Carrying a lower bound's operators from one molecule to another: 6 electrons in 5 orbitals of methylglyoxal with its C1–C2 bond stretched to 3.65 Å

Methylglyoxal (C₃H₄O₂, SMILES CC(=O)C=O, with its heavy atoms numbered from the left), with its C1–C2 bond stretched from 1.49 to 3.65 Å. Bond lengths in Å: C2–O3 1.20. We keep 6 electrons in 5 localized RHF/6-31G* orbitals, and freeze the other 32. Filled in the mean field: 1 = π(C2–O3), 2 = p(O3), 3 = σ(C1–C2). Empty: 4 = σ*(C1–C2), 5 = π*(C2–O3).

Let a_p and b_p remove an up and a down electron from orbital p, and E_pq = a_p†a_q + b_p†b_q. Then H = Σ h_pq E_pq + ½ Σ (pq|rs) (E_pq E_rs − δ_qr E_ps) is defined by these rounded integrals, with h_pq = h_qp and (pq|rs) = (qp|rs) = (rs|pq). Any others are set to zero. That can drop small repulsion integrals, apart from their mean field, which we add to h. With that and the rounding, this H is only a model of the active space. Energies are in millihartree.
h11 = −2885, h22 = −2833, h33 = −2095, h44 = −1611, h55 = −2368, h12 = −1, h13 = 3, h14 = 10, h15 = 223, h23 = −247, h24 = −337, h25 = 2, h34 = 415, h45 = −1
(11|11) = 604, (11|22) = 567, (11|33) = 310, (11|44) = 272, (11|55) = 521, (22|22) = 666, (22|33) = 274, (22|44) = 281, (22|55) = 462, (33|33) = 462, (33|44) = 354, (33|55) = 407, (44|44) = 385, (44|55) = 305, (55|55) = 565
(12|12) = 26, (13|13) = 14, (14|14) = 6, (15|15) = 147, (23|23) = 15, (24|24) = 66, (25|25) = 12, (34|34) = 128, (35|35) = 48, (45|45) = 15
(11|14) = −4, (11|15) = −102, (11|23) = 48, (11|24) = 106, (11|34) = −88, (11|45) = 2, (22|14) = −3, (22|15) = −137, (22|23) = 47, (22|24) = 141, (22|25) = −2, (22|34) = −57, (33|15) = 82, (33|23) = 22, (33|24) = −23, (33|34) = −111, (44|15) = 21, (44|23) = −7, (44|24) = −32, (44|34) = 6, (55|14) = −2, (55|15) = 17, (55|23) = 48, (55|24) = 58, (55|34) = −132
(12|13) = 3, (12|14) = 6, (12|25) = −14, (12|45) = −8, (13|14) = −5, (13|35) = 25, (13|45) = −12, (14|15) = 2, (14|24) = −2, (14|25) = −7, (14|35) = −10, (14|45) = 4, (15|24) = −62, (15|25) = 2, (15|34) = −37, (23|24) = 18, (23|34) = −36, (24|34) = −26, (25|35) = 2, (25|45) = 2, (35|45) = −22

E₀ is the lowest energy of this finite-basis H for 6 electrons with total spin 0. ⟨H⟩ is linear in the moments γ_pq = ⟨E_pq⟩ and Γ(pq|rs) = ⟨E_pq E_rs⟩ − δ_qr γ_ps, the spin-free one- and two-electron reduced density matrices (RDMs). As H is real, we can take the state to be real, with γ_pq = γ_qp and Γ(pq|rs) = Γ(rs|pq) = Γ(qp|sr). Minimizing ⟨H⟩ over all values of the moments that meet a chosen set of necessary conditions is a semidefinite program, and gives a lower bound (the variational 2-RDM method, or bootstrap).

Our operators are the excitations E_pq, the triplet excitations M_pq = √6 b_p†a_q, the singlet pairs S_pq = b_q a_p + b_p a_q, the triplet pairs T_pq = √6 a_q a_p, the hole pairs S† and T†, and c_p = √2 a_p and c†. The square roots only clear fractions. Averaging a state over all directions of its spin leaves γ and Γ unchanged, so we always do so, for trial states too. Then γ and Γ determine the averages of our operators' products, through ⟨a_p†a_q⟩ = γ_pq/2, ⟨a_p†b_r†b_s a_q⟩ = [2Γ(pq|rs) + Γ(ps|rq)]/6 and ⟨a_p†a_r†a_s a_q⟩ = [Γ(pq|rs) − Γ(ps|rq)]/6, and the same with a and b exchanged.

The N-representability conditions that we impose are:
- Sum rules, two for the number of electrons and one for the total spin: Σ γ_pp = 6, Σ_r Γ(pq|rr) = 5γ_pq and Σ_r Γ(pr|rq) = −γ_pq.
- The square O†O has ⟨O†O⟩ ≥ 0 for every real combination O of the operators in a chosen basis, so that their moment matrix ⟨A†B⟩ is positive semidefinite. It has a block for each type of operator, and the constant 1 counts as type E. Complete blocks give the P (S, T), Q (S†, T†) and G (E, M) conditions.

For a cubic operator O, the three-body terms cancel in the anticommutator {O†, O} = O†O + OO†, which we take as its square. So ⟨{O†, O}⟩ ≥ 0 is one more condition on the same moments (Erdahl). Cubic operators in the basis get blocks of their own, with entries ⟨{A†, B}⟩. The blocks Ec and Ma hold the products E_pq c_r (spin 1/2) and M_pq a_r (spin 3/2), and if complete they give the T2 condition. Sc and Ta hold S_pq c_r (spin 1/2) and T_pq a_r (spin 3/2), and give T1. Not all are independent, as S_pq c_r + S_qr c_p + S_rp c_q = 0.

This H is small enough to diagonalize, so we do that first. To make a trial state, we take the main kets of the exact lowest state, and optimize and round their amplitudes. This trial state, which we don't normalize, gives an upper bound. In its kets, pq creates the singlet pair a_p†b_q† + a_q†b_p†, and pp creates a_p†b_p†.
ψ = 500|11 22 33⟩ − 107|11 22 44⟩ − 75|22 33 55⟩ − 48|11 23 44⟩ − 42|11 33 44⟩ + 30|11 22 34⟩ + 28|15 24 33⟩ + 26|15 22 34⟩ − 24|11 24 33⟩ − 23|11 22 55⟩ + 21|22 44 55⟩ + 18|14 22 35⟩ + 18|15 22 33⟩ − 15|15 22 44⟩ + 11|15 33 44⟩ − 10|22 34 55⟩ − 10|24 33 55⟩ + 7|11 24 55⟩ + 5|11 44 55⟩ + 4|11 23 55⟩ − 4|11 33 55⟩ − 4|12 35 44⟩ + 4|23 44 55⟩ − 3|12 33 45⟩
Its energy is U ≈ −9481.606, and its correlation energy, counted from its first ket, is 82. The orbitals hold 1.93, 1.95, 1.88, 0.17 and 0.08 electrons, each rounded separately. By the gap we mean U minus the lower bound, and by a gain or loss a rise or fall of the lower bound. We also use E₀ to judge our progress and decide when to stop.

We start with every linear and quadratic operator in the basis. The bound is then −9487.52.

At each step we look for single operators or small groups that would rule out the current minimizer, and shortlist them, mainly by cheap estimates that use ψ. We try each candidate by solving again, and keep the one that raises the bound most per operator. Those that we show or work through are picked afterwards: the winner, and a sample that favours large gains and violations. Choices are made before rounding, and ties or very near ties are broken arbitrarily. Gains, losses and computed bounds follow from the rounded gaps, so a very small gain or loss shows as zero. Moments, matrix entries, weights and other diagnostics are each rounded from unrounded values, so they can disagree in the last digits, or show as zero when small. Numbers are computed in floating point unless they are called proved. Proved bounds are rounded outwards, and the windows between them come from the printed numbers, as do percentages. By the minimizer we mean the optimal moments, taken near their analytic centre if they aren't unique.

The dual solution is a certificate: it writes ⟨H⟩ as the bound plus nonnegative terms, such as weighted squares. A term's slack is its value in ψ, so the slacks add up to the gap and show where the bound, or ψ, falls short. In a tight certificate, an operator's square can therefore have a large weight only if the operator nearly annihilates ψ. A certificate's split into squares isn't unique, so squares that we quote in different places can come from different splits. If a square averages to −v at the minimizer, forcing it up to zero should raise the bound by about kv²/2, where k is its stiffness. A new operator often gains more than that, since it allows other squares too. One extra solve gives the stiffness of every square: 1/k = gᵀ(∇²Φ)⁻¹g, where g is the gradient of that average with respect to the independent moments, and Φ = −μ Σ log det is the interior-point solver's barrier, summed over the blocks and scalar inequalities, at the central path's point with μ = gap/200.

Step 1. The gap is 5.91. We try 22 candidates, and show 9.
Slack in each block or other part of the certificate, leaving out any that rounds to zero: E 2.8, M 1.0, S 0.5, S† 0.7, T† 0.9.
Terms with most slack, taking at most one from each block: the square of E15 + 0.67 E33 + 0.47 E44 − 1.63 + … with weight 204 has 0.9; the square of M33 + 0.43 M22 + 0.35 M44 + 0.32 M24 + … with weight 18 has 0.42.
The off-diagonal moments that lower the minimizer's energy most, relative to ψ, are Γ(35|35) = −0.15 (−0.08 in ψ; coefficient 48 in ⟨H⟩, counting every term with this moment), Γ(34|55) = 0.019 (0.008 in ψ; coefficient −264 in ⟨H⟩), Γ(15|15) = −0.298 (−0.282 in ψ; coefficient 147 in ⟨H⟩) and γ34 = 0.0762 (0.0787 in ψ; coefficient 830 in ⟨H⟩).
add | lowest eigenvector of the enlarged matrix | eigenvalue −v | eigenvector's square in ψ | k | kv²/2 | gain
M13a5, M33a4, M42a3 | M33a4 + 0.2 M13a5 − 0.09 M42a3 | −0.029 | 0.0078 | 1600 | 0.67 | 0.58
M13a5, M33a4, M42a3, M54a5 | 0.9 M33a4 + 0.4 M54a5 + 0.2 M13a5 − 0.08 M42a3 | −0.045 | 0.010 | 1000 | 1.0 | 0.86
M21a3, M31a3, M34a5, M51a5, M53a4 | 0.8 M51a5 − 0.4 M31a3 − 0.3 M21a3 + 0.2 M53a4 + … | −0.043 | 0.013 | 1400 | 1.3 | 1.17
M41a5 | M41a5 | −0.017 | 0.014 | 1400 | 0.20 | 0.21
S11c5, S24c1, S33c5, S44c5 | 0.8 S11c5 − 0.5 S33c5 + 0.2 S24c1 − 0.1 S44c5 | −0.066 | 0.027 | 290 | 0.63 | 0.74
S12c4, S13c2, S35c4 | S35c4 + 0.2 S12c4 − 0.06 S13c2 | −0.028 | 0.0093 | 1900 | 0.74 | 0.55
S13c2, S33c1, S35c4, S45c3, S55c1 | 0.7 S35c4 − 0.5 S45c3 − 0.5 S55c1 − 0.09 S33c1 + … | −0.058 | 0.027 | 690 | 1.2 | 1.37
S13c5, S15c3 | 0.8 S13c5 + 0.6 S15c3 | −0.0083 | 0.0069 | 9000 | 0.31 | 0.24
S33c1, S35c4, S45c3, S55c1 | 0.6 S55c1 − 0.6 S35c4 + 0.5 S45c3 + 0.1 S33c1 | −0.048 | 0.034 | 720 | 0.83 | 0.96
We keep S13c2, S33c1, S35c4, S45c3 and S55c1.

Step 2. The gap is 4.54. We try 51 candidates, and show 8.
(a) The minimizer has γ55 = 0.087 (0.075 in ψ) and Γ(35|35) = −0.12 (−0.08 in ψ; coefficient 48 in ⟨H⟩). For A = S55c1, B = S34c1, C = S45c3 and D = S33c1,
⟨{A†, A}⟩ = 8 − 4γ11 − 8γ55 + 4Γ(11|55) + 4Γ(55|55) = 0.042
⟨{A†, B}⟩ = 4Γ(35|45) = 0.022, ⟨{B†, B}⟩ = 4 − 2γ11 − 2γ33 − 2γ44 + Γ(11|33) + Γ(11|44) + 2Γ(33|44) + 2Γ(34|43) = 0.13
⟨{A†, C}⟩ = 2Γ(13|54) = 0.005, ⟨{B†, C}⟩ = γ15 + Γ(13|35) − Γ(14|45) − Γ(15|44) = −0.019, ⟨{C†, C}⟩ = 4 − 2γ33 − 2γ44 − 2γ55 + Γ(33|44) + Γ(33|55) + 2Γ(44|55) + 2Γ(45|54) = 0.07
⟨{A†, D}⟩ = 4Γ(35|35) = −0.484, ⟨{B†, D}⟩ = −4γ34 + 2Γ(11|34) + 4Γ(33|34) = 0.40, ⟨{C†, D}⟩ = −2Γ(14|35) − 2Γ(15|34) = −0.39, ⟨{D†, D}⟩ = 8 − 4γ11 − 8γ33 + 4Γ(11|33) + 4Γ(33|33) = 7.18
So O = A − 0.4B + 0.3C + 0.1D has ⟨{O†, O}⟩ = −0.021, against 0.014 in ψ.
Adding S34c1 would give the enlarged matrix the lowest eigenvalue −0.023, whose eigenvector's square has stiffness 1200, which suggests a gain of 0.32. It gains 0.28.
(b) The minimizer has γ44 = 0.178 (0.166 in ψ) and γ55 = 0.087 (0.075 in ψ). For A = S35c4, B = S12c4 and C = S13c2,
⟨{A†, A}⟩ = 4 − 2γ33 − 2γ44 − 2γ55 + Γ(33|44) + 2Γ(33|55) + 2Γ(35|53) + Γ(44|55) = 0.0154
⟨{A†, B}⟩ = 2Γ(13|25) + 2Γ(15|23) = −0.053, ⟨{B†, B}⟩ = 4 − 2γ11 − 2γ22 − 2γ44 + 2Γ(11|22) + Γ(11|44) + 2Γ(12|21) + Γ(22|44) = 0.25
⟨{A†, C}⟩ = Γ(15|24) = 0.211, ⟨{B†, C}⟩ = γ34 − Γ(11|34) − Γ(13|41) + Γ(23|42) = −0.05, ⟨{C†, C}⟩ = 4 − 2γ11 − 2γ22 − 2γ33 + Γ(11|22) + 2Γ(11|33) + 2Γ(13|31) + Γ(22|33) = 3.58
So O = A + 0.2B − 0.06C has ⟨{O†, O}⟩ = −0.0070, against 0.011 in ψ.
Adding S12c4 would give eigenvalue −0.011 and stiffness 3800, so we expect 0.23. It gains 0.33.
Gains from other candidates: M43a5 and M51a5 → 0.18; S13c4 → 0.23; S14c3 → 0.19; S23c1 → 0.19; S44c5 → 0.09; S45c2 → 0.16.
We keep S12c4, which takes three electrons from π(C2–O3), p(O3) and σ*(C1–C2). The new certificate has S12c4 in the square of S35c4 − 0.52 S55c1 − 0.27 S45c3 + 0.15 S12c4 + …, with weight 38.

In tables, O combines the new operators, and perhaps some already in the basis, so that its square has a negative average at the minimizer.

Steps 3 to 6, showing only what we keep:
step | gap | add | O | ⟨{O†, O}⟩ | in ψ | gain
3 | 4.21 | S34c1 | S55c1 − 0.4 S34c1 + 0.3 S45c3 + 0.1 S33c1 | −0.023 | 0.014 | 0.30
4 | 3.91 | S45c2 | S35c4 + 0.4 S45c2 + 0.2 S12c4 − 0.1 S13c2 − 0.02 S33c1 | −0.0056 | 0.010 | 0.25
5 | 3.66 | S23c1, S33c5, S44c1 | S45c3 + 0.2 S33c5 − 0.2 S44c1 + 0.1 S23c1 + 0.08 S13c2 | −0.0094 | 0.011 | 0.50
6 | 3.16 | S35c2 | S35c4 + 0.5 S45c2 − 0.3 S35c2 + 0.1 S12c4 − 0.1 S13c2 + 0.07 S33c5 | −0.0025 | 0.0062 | 0.14

With 12 operators added, the gap is 3.02. We stop here, because the gap is small enough. Complete blocks would leave 0.193. We try removing each cubic operator in turn, but drop none.

The sum-of-squares certificate for the conditions that we chose, rounded to rational numbers and verified in exact arithmetic, proves E₀ ≥ −9484.63. These are some of its main squares:
weight | operator | slack
226 | E15 + 0.65 E33 + 0.48 E44 − 1.77 + … | 0.70
54 | S35c4 + 0.38 S45c2 − 0.33 S55c1 + 0.28 S45c3 + … | 0.10
27 | S55c1 + 0.61 S45c3 − 0.32 S34c1 − 0.2 S44c1 + … | 0.20
8.4 | S45c3 − 0.36 S44c1 + 0.22 S45c2 + 0.16 S33c5 + … | 0.07
Since S55c1 takes an electron from the nearly empty π*(C2–O3), and its adjoint puts an electron into the nearly full π(C2–O3), both nearly annihilate ψ, and its square averages to only 0.020 there.
Since S45c3 takes an electron from the nearly empty π*(C2–O3), and its adjoint puts an electron into the nearly full σ(C1–C2), both nearly annihilate ψ, and its square averages to only 0.054 there.

With the trial state, we have proved −9484.63 ≤ E₀ ≤ −9481.60, a window of 3.03, or 3.7% of ψ's correlation energy. Our earlier diagonalization gave E₀ ≈ −9481.70, so the lower bound is off by 2.93 and the upper by 0.10.

The next molecule: Ethyl formate (C₃H₆O₂, SMILES CCOC=O, with its heavy atoms numbered from the left), with its O3–C4 bond stretched from 1.32 to 2.00 Å. Bond lengths in Å: C4–O5 1.20. We keep 6 electrons in 5 localized RHF/6-31G orbitals, and freeze the other 34. Filled in the mean field: 1 = π(C4–O5), 2 = p(O5), 3 = σ(O3–C4). Empty: 4 = σ*(O3–C4), 5 = π*(C4–O5). We choose molecules whose active orbitals, when localized, have the same pattern of σ and π bonds, if any. We number each one's orbitals to match the last as well as we can, by their integrals and mean-field density, and carry each operator over by those numbers. H now has these integrals:
h11 = −2876, h22 = −2944, h33 = −2207, h44 = −2119, h55 = −2378, h15 = 269, h23 = −136, h24 = −175, h34 = 237, h45 = −1
(11|11) = 591, (11|22) = 578, (11|33) = 281, (11|44) = 383, (11|55) = 525, (22|22) = 704, (22|33) = 268, (22|44) = 380, (22|55) = 485, (33|33) = 578, (33|44) = 508, (33|55) = 341, (44|44) = 535, (44|55) = 439, (55|55) = 557
(12|12) = 27, (13|13) = 5, (14|14) = 11, (15|15) = 162, (23|23) = 14, (24|24) = 74, (25|25) = 14, (34|34) = 170, (35|35) = 12, (45|45) = 23
(11|15) = −103, (11|23) = 21, (11|24) = 75, (11|34) = −89, (22|15) = −147, (22|23) = 12, (22|24) = 131, (22|34) = −75, (33|15) = 61, (33|23) = −12, (33|24) = −74, (33|34) = 79, (44|15) = 49, (44|23) = 12, (44|24) = −46, (44|34) = −13, (55|15) = 8, (55|23) = 32, (55|24) = 18, (55|34) = −111
(12|13) = 2, (12|14) = 5, (12|25) = −15, (12|35) = 4, (12|45) = −12, (13|14) = −6, (13|25) = 3, (13|35) = 7, (13|45) = −9, (14|25) = −10, (14|35) = −8, (14|45) = 9, (15|23) = 16, (15|24) = −85, (15|34) = −26, (23|24) = −6, (23|34) = −45, (24|34) = −9, (25|35) = 4, (35|45) = −15

As before, we first diagonalize H and make a trial state:
ψ = 500|11 22 33⟩ − 97|11 22 44⟩ − 86|22 33 55⟩ + 29|15 24 33⟩ − 27|11 33 44⟩ − 21|11 23 44⟩ + 19|22 44 55⟩ − 14|11 22 34⟩ + 14|15 22 33⟩ − 14|24 33 55⟩ − 11|13 22 45⟩ − 10|11 24 33⟩ + 9|15 33 44⟩ − 6|11 33 55⟩ + 5|11 23 55⟩ − 5|12 33 45⟩ − 5|15 22 44⟩ + 5|15 23 44⟩ − 3|11 22 55⟩ − 3|22 33 44⟩ + 2|11 24 55⟩ + 2|11 44 55⟩ − 2|12 35 44⟩
Its energy is U ≈ −9852.824, and its correlation energy, counted from its first ket, is 88. The orbitals hold 1.92, 1.97, 1.92, 0.11 and 0.08 electrons.

With the same 12 cubic operators, the bound is −9855.087 and the gap is 2.263. This is what removing some of them would lose, for the last H and for this one:
operator | loss before | loss now
S13c2 | 0.57 | 0.194
S33c1 | 0.69 | 0.019
S33c5 | 0.33 | 0.012
S34c1 | 0.36 | 0.256
S35c2 | 0.14 | 0.096
S35c4 | 1.48 | 0.148
S44c1 | 0.30 | 0.108
S45c2 | 0.31 | 0.009
S55c1 | 1.17 | 0.299

Step 1. The gap is 2.263. We try 38 candidates, and show 10.
Terms with most slack: the square of E15 − 0.63 E24 + 0.58 E33 − 1.47 + … with weight 214 has 0.8; the square of S44 + 0.43 S34 + 0.32 S55 + 0.21 S33 + … with weight 39 has 0.23; the square of T15† − 0.23 T34† − 0.13 T23† − 0.1 T25† + … with weight 62 has 0.20.
(a) The minimizer has Γ(11|44) = 0.193 (0.184 in ψ) and Γ(44|55) = 0.032 (0.027 in ψ). For A = M41a5,
⟨{A†, A}⟩ = 3γ44 − 2Γ(11|44) + Γ(11|55) − Γ(14|41) − Γ(15|51) − 2Γ(44|55) − Γ(45|54) = −0.0046
So O = A has ⟨{O†, O}⟩ = −0.0046, against 0.0024 in ψ.
Adding M41a5 would give eigenvalue −0.0046 and stiffness 4100, so we expect 0.043. It gains 0.059.
(b) The minimizer has γ55 = 0.086 (0.079 in ψ). For A = S55c1, B = S34c1 and C = S22c1,
⟨{A†, A}⟩ = 8 − 4γ11 − 8γ55 + 4Γ(11|55) + 4Γ(55|55) = 0.0027
⟨{A†, B}⟩ = 4Γ(35|45) = 0.0081, ⟨{B†, B}⟩ = 4 − 2γ11 − 2γ33 − 2γ44 + Γ(11|33) + Γ(11|44) + 2Γ(33|44) + 2Γ(34|43) = 0.044
⟨{A†, C}⟩ = 4Γ(25|25) = −0.152, ⟨{B†, C}⟩ = 4Γ(23|24) = −0.02, ⟨{C†, C}⟩ = 8 − 4γ11 − 8γ22 + 4Γ(11|22) + 4Γ(22|22) = 7.55
So O = A − 0.2B + 0.02C has ⟨{O†, O}⟩ = −0.0017, against 0.0029 in ψ.
Adding S22c1 would give eigenvalue −0.0046 and stiffness 3900, so we expect 0.041. It gains 0.067.
Gains from other candidates: M12a4 and M13a4 → 0.004; M32a4 and M42a3 → 0.002; S11c5 → 0.051; S11c5 and S22c1 → 0.114; S13c4 → 0.023; S14c3 → 0.023; S22c3, S33c2 and S44c2 → 0.091; S23c5 → 0.008.
We keep S22c1, which takes three electrons from π(C4–O5) and p(O5).

Step 2. The gap is 2.196. We try 36 candidates, and show 9.
add | eigenvector | −v | in ψ | k | kv²/2 | gain
E25c1, E35c1, E45c1 | 0.8 E25c1 + 0.6 E35c1 − 0.2 E45c1 | −0.00064 | 0.0085 | 2700 | 0.001 | 0.000
M21a2, M43a5, M51a5 | M51a5 − 0.2 M21a2 + 0.1 M43a5 | −0.00083 | 0.0025 | 3200 | 0.001 | 0.001
M41a5 | M41a5 | −0.0035 | 0.0024 | 4000 | 0.025 | 0.033
S11c5 | 0.8 S55c1 − 0.6 S11c5 − 0.2 S34c1 + 0.2 S45c2 + … | −0.0038 | 0.0015 | 3500 | 0.025 | 0.047
S13c4 | 0.6 S13c4 − 0.5 S45c2 + 0.3 S35c2 + 0.3 S45c3 + … | −0.0030 | 0.0029 | 8900 | 0.040 | 0.065
S14c3 | 0.5 S45c2 + 0.5 S14c3 + 0.5 S34c1 − 0.2 S35c2 + … | −0.0022 | 0.0024 | 18000 | 0.044 | 0.065
S22c5 | 0.7 S55c1 + 0.4 S45c2 − 0.4 S35c4 + 0.04 S22c5 + … | −0.00043 | 0.0017 | 31000 | 0.003 | 0.012
S23c5 | 0.7 S55c1 − 0.5 S45c3 − 0.4 S34c1 − 0.3 S23c5 + … | −0.0035 | 0.0033 | 1800 | 0.011 | 0.015
S44c5 | 0.8 S35c4 + 0.5 S45c2 + 0.2 S55c1 + 0.024 S44c5 + … | −0.0014 | 0.0016 | 24000 | 0.024 | 0.036
We keep S13c4, which takes three electrons from π(C4–O5), σ(O3–C4) and σ*(O3–C4).

Step 3. The gap is 2.131. We try 23 candidates, and show 8.
Slack by part: E 1.05, M 0.12, S 0.24, S† 0.14, T† 0.39, Sc 0.19.
add | eigenvector | −v | in ψ | k | kv²/2 | gain
M32a4, M42a3, M54a5 | 0.9 M32a4 + 0.3 M54a5 − 0.2 M42a3 | −0.0048 | 0.0033 | 3900 | 0.045 | 0.065
M41a5 | M41a5 | −0.0030 | 0.0024 | 4400 | 0.020 | 0.025
S11c5, S24c5 | 0.6 S55c1 + 0.5 S24c5 − 0.4 S11c5 + 0.2 S13c4 + … | −0.0038 | 0.0018 | 3300 | 0.024 | 0.064
S23c5 | 0.6 S55c1 − 0.5 S45c3 − 0.3 S34c1 − 0.2 S23c5 + … | −0.0016 | 0.0025 | 4600 | 0.006 | 0.015
S24c5 | 0.6 S24c5 − 0.5 S35c4 + 0.4 S13c4 + 0.4 S55c1 + … | −0.0025 | 0.0028 | 6600 | 0.021 | 0.037
S24c5, S44c5 | 0.6 S24c5 − 0.6 S35c4 + 0.2 S13c4 + 0.2 S44c1 + … | −0.0047 | 0.0029 | 6300 | 0.070 | 0.175
S25c4 | 0.6 S25c4 + 0.5 S35c4 − 0.5 S55c1 − 0.2 S13c4 + … | −0.0024 | 0.0026 | 8200 | 0.024 | 0.037
S44c5 | 0.8 S35c4 + 0.3 S45c2 + 0.2 S45c3 + 0.024 S44c5 + … | −0.0014 | 0.0010 | 32000 | 0.031 | 0.042
We keep S24c5 and S44c5.

Step 4. The gap is 1.956. We try 37 candidates, and show 11.
(a) The minimizer has Γ(34|34) = −0.372 (−0.365 in ψ; coefficient 170 in ⟨H⟩) and Γ(22|44) = 0.169 (0.174 in ψ). For A = M32a4, B = M42a3, C = M12a5 and D = M13a5,
⟨{A†, A}⟩ = 3γ33 − 2Γ(22|33) + Γ(22|44) − Γ(23|32) − Γ(24|42) − 2Γ(33|44) − Γ(34|43) = 0.2183
⟨{A†, B}⟩ = −3Γ(34|34) = 1.115, ⟨{B†, B}⟩ = 3γ44 + Γ(22|33) − 2Γ(22|44) − Γ(23|32) − Γ(24|42) − 2Γ(33|44) − Γ(34|43) = 5.63
⟨{A†, C}⟩ = −2Γ(13|45) − Γ(15|43) = −0.056, ⟨{B†, C}⟩ = −2Γ(14|35) − Γ(15|34) = −0.16, ⟨{C†, C}⟩ = 3γ11 − 2Γ(11|22) − 2Γ(11|55) − Γ(12|21) − Γ(15|51) + Γ(22|55) − Γ(25|52) = 0.22
⟨{A†, D}⟩ = 0, ⟨{B†, D}⟩ = 2Γ(14|25) + Γ(15|24) = 0.07, ⟨{C†, D}⟩ = −2Γ(11|23) − Γ(12|31) + Γ(23|55) − Γ(25|53) = −0.05, ⟨{D†, D}⟩ = 3γ11 − 2Γ(11|33) − 2Γ(11|55) − Γ(13|31) − Γ(15|51) + Γ(33|55) − Γ(35|53) = 0.40
So O = A − 0.2B + 0.1C + 0.05D has ⟨{O†, O}⟩ = −0.0060, against 0.0024 in ψ.
Adding M12a5, M13a5, M32a4 and M42a3 would give eigenvalue −0.0059 and stiffness 6000, so we expect 0.10. They gain 0.108.
(b) The minimizer has Γ(22|44) = 0.169 (0.174 in ψ) and Γ(34|34) = −0.372 (−0.365 in ψ; coefficient 170 in ⟨H⟩). For A = S44c2, B = S33c2 and C = S22c3,
⟨{A†, A}⟩ = 8 − 4γ22 − 8γ44 + 4Γ(22|44) + 4Γ(44|44) = 0.293
⟨{A†, B}⟩ = 4Γ(34|34) = −1.486, ⟨{B†, B}⟩ = 8 − 4γ22 − 8γ33 + 4Γ(22|33) + 4Γ(33|33) = 7.56
⟨{A†, C}⟩ = −4Γ(24|34) = −0.26, ⟨{B†, C}⟩ = 4γ23 − 4Γ(22|23) − 4Γ(23|33) = 0.02, ⟨{C†, C}⟩ = 8 − 8γ22 − 4γ33 + 4Γ(22|22) + 4Γ(22|33) = 7.51
So O = A + 0.2B + 0.03C has ⟨{O†, O}⟩ = −0.0076, against 0.0093 in ψ.
Adding S22c3, S33c2 and S44c2 would give eigenvalue −0.0080 and stiffness 2000, so we expect 0.064. They gain 0.080, though none of them helps alone.
Gains from other candidates: M11a2 and M41a5 → 0.012; M11a5, M31a4 and M44a5 → 0.027; M22a3, M23a4, M32a4 and M54a5 → 0.030; M32a4 and M42a3 → 0.019; S14c5, S33c2, S44c2 and S44c3 → 0.047; S22c3, S33c2, S34c2 and S44c2 → 0.185; S22c5 → 0.009; S23c5 → 0.028; S25c3 → 0.028.
We keep S22c3, S33c2, S34c2 and S44c2. To see why S44c2 and S33c2 go together, note that S44c2|11 22 44⟩ = S33c2|11 22 33⟩. These kets have amplitudes −97 and 500 in ψ, so they cancel in S44c2 + 0.19 S33c2. Its square averages to 0.020 in ψ, against 0.30 for S44c2 alone. The new certificate has S33c2 in the square of S44c2 + 0.38 S34c2 + 0.21 S33c2 + 0.03 S22c3 + …, with weight 22, and its cross terms with S33c2 supply 37 of the coefficient 170 of Γ(34|34) in ⟨H⟩.

Steps 5 and 6, showing only what we keep:
step | gap | add | O | ⟨{O†, O}⟩ | in ψ | gain
5 | 1.771 | S23c5 | S55c1 − 0.6 S34c1 − 0.27 S23c5 + 0.02 S44c5 + 0.016 S22c1 − 0.01 S33c1 | −0.00039 | 0.0045 | 0.047
6 | 1.724 | S11c5 | S55c1 − 0.5 S11c5 − 0.16 S34c1 + 0.02 S22c1 + 0.02 S23c1 | −0.00072 | 0.0015 | 0.035

With 10 operators added, the gap is 1.689. We stop here to keep the program small. We try removing each cubic operator in turn, but drop none.

The sum-of-squares certificate for the conditions that we chose, rounded to rational numbers and verified in exact arithmetic, proves E₀ ≥ −9854.513. These are some of its main squares:
weight | operator | slack
222 | E15 − 0.58 E24 + 0.57 E33 − 1.41 + … | 0.75
90 | S35c4 + 0.66 S45c3 − 0.22 S34c1 − 0.16 S24c5 + … | 0.04
44 | S13c4 − 0.57 S45c2 + 0.49 S34c1 + 0.34 S35c2 + … | 0.17
26 | S44c2 + 0.41 S34c2 + 0.21 S33c2 + 0.03 S22c3 + … | 0.11

With the trial state, we have proved −9854.513 ≤ E₀ ≤ −9852.823, a window of 1.690, or 1.9% of ψ's correlation energy. Our earlier diagonalization gave E₀ ≈ −9852.887, so the lower bound is off by 1.626 and the upper by 0.064.

The next molecule: Vinyl acetate (C₄H₆O₂, SMILES C=COC(C)=O, with its heavy atoms numbered from the left), with its C4–C5 bond stretched from 1.50 to 2.85 Å. Its heavy atoms lie in the xy plane. Bond lengths in Å: C4–O6 1.20. We keep 6 electrons in 5 localized RHF/6-31G orbitals, and freeze the other 40. Filled in the mean field: 1 = πz(C4–O6), 2 = p(O6), 3 = σ(C4–C5). Empty: 4 = σ*(C4–C5), 5 = πz*(C4–O6). H now has these integrals:
h11 = −2892, h22 = −2880, h33 = −2063, h44 = −1657, h55 = −2261, h15 = 250, h23 = −223, h24 = 238, h34 = −397
(11|11) = 615, (11|22) = 585, (11|33) = 301, (11|44) = 271, (11|55) = 498, (22|22) = 688, (22|33) = 274, (22|44) = 269, (22|55) = 448, (33|33) = 477, (33|44) = 412, (33|55) = 390, (44|44) = 447, (44|55) = 320, (55|55) = 545
(12|12) = 28, (13|13) = 12, (14|14) = 7, (15|15) = 140, (23|23) = 12, (24|24) = 42, (25|25) = 11, (34|34) = 149, (35|35) = 38, (45|45) = 19
(11|15) = −114, (11|23) = 41, (11|24) = −82, (11|34) = 89, (22|15) = −139, (22|23) = 42, (22|24) = −110, (22|34) = 64, (33|15) = 74, (33|23) = 13, (33|24) = 33, (33|34) = 87, (44|15) = 36, (44|23) = −8, (44|24) = 41, (44|34) = −18, (55|15) = 25, (55|23) = 39, (55|24) = −35, (55|34) = 138
(12|13) = 2, (12|14) = −6, (12|25) = −14, (12|45) = 6, (13|14) = 7, (13|35) = 20, (13|45) = 14, (14|25) = 5, (14|35) = 13, (14|45) = 7, (15|24) = 49, (15|34) = 39, (23|24) = −11, (23|34) = 35, (24|34) = −21, (25|45) = −2, (35|45) = 26

As before, we first diagonalize H and make a trial state:
ψ = 500|11 22 33⟩ − 137|11 22 44⟩ − 73|22 33 55⟩ − 44|11 23 44⟩ − 35|11 22 34⟩ − 26|11 33 44⟩ + 24|15 22 33⟩ + 24|22 44 55⟩ + 23|13 22 45⟩ − 23|15 24 33⟩ + 16|11 24 33⟩ − 15|11 22 55⟩ − 14|15 22 44⟩ + 10|22 34 55⟩ + 9|24 33 55⟩ + 7|15 33 44⟩ − 4|11 24 55⟩ − 4|12 35 44⟩ − 4|15 22 34⟩ + 3|11 23 55⟩ − 3|11 33 55⟩ + 3|11 44 55⟩ + 3|23 44 55⟩
Its energy is U ≈ −9436.971, and its correlation energy, counted from its first ket, is 83. The orbitals hold 1.93, 1.97, 1.83, 0.20 and 0.07 electrons.

With the same 22 cubic operators, the bound is −9438.415 and the gap is 1.444. This is what removing some of them would lose, for the last H and for this one:
operator | loss before | loss now
S11c5 | 0.035 | 0.082
S13c4 | 0.172 | 0.229
S22c1 | 0.105 | 0.142
S22c3 | 0.176 | 0.000
S33c5 | 0.114 | 0.339
S44c1 | 0.153 | 0.332
S44c2 | 0.222 | 0.000
S45c2 | 0.142 | 0.236

We add nothing here, because the gap is small enough. Complete blocks would leave 0.093. We try removing each cubic operator in turn, and drop S22c3, S23c5, S33c2, S34c2 and S44c2, which add little. The gap is then 1.457.

The sum-of-squares certificate for the conditions that we chose, rounded to rational numbers and verified in exact arithmetic, proves E₀ ≥ −9438.428. These are some of its main squares:
weight | operator | slack
225 | E15 + 0.6 E33 + 0.49 E44 − 1.54 + … | 0.30
84 | S35c4 + 0.41 S45c3 + 0.26 S45c2 + 0.13 S55c1 + … | 0.06
53 | S55c1 − 0.29 S11c5 − 0.24 S45c2 + 0.14 S34c1 + … | 0.10
36 | S45c3 − 0.71 S13c4 + 0.36 S45c2 + 0.34 S44c1 + … | 0.12
The sum E33 + E44 counts the electrons in σ(C4–C5) and σ*(C4–C5) together, and that number fluctuates much less than its parts: its variance is 0.037 in ψ, against 0.28 for E33 alone.

With the trial state, we have proved −9438.428 ≤ E₀ ≤ −9436.970, a window of 1.458, or 1.8% of ψ's correlation energy. Our earlier diagonalization gave E₀ ≈ −9437.024, so the lower bound is off by 1.404 and the upper by 0.054.

Here is a summary, with the gap that each H has if we give it the final basis, or complete blocks:
molecule | gap at first | added | dropped | kept | gap then | with the final basis | with complete blocks
1 | 5.91 | 12 | 0 | 12 | 3.02 | 2.611 | 0.193
2 | 2.263 | 10 | 0 | 22 | 1.689 | 1.931 | 0.124
3 | 1.444 | 0 | 5 | 17 | 1.457 | 1.457 | 0.093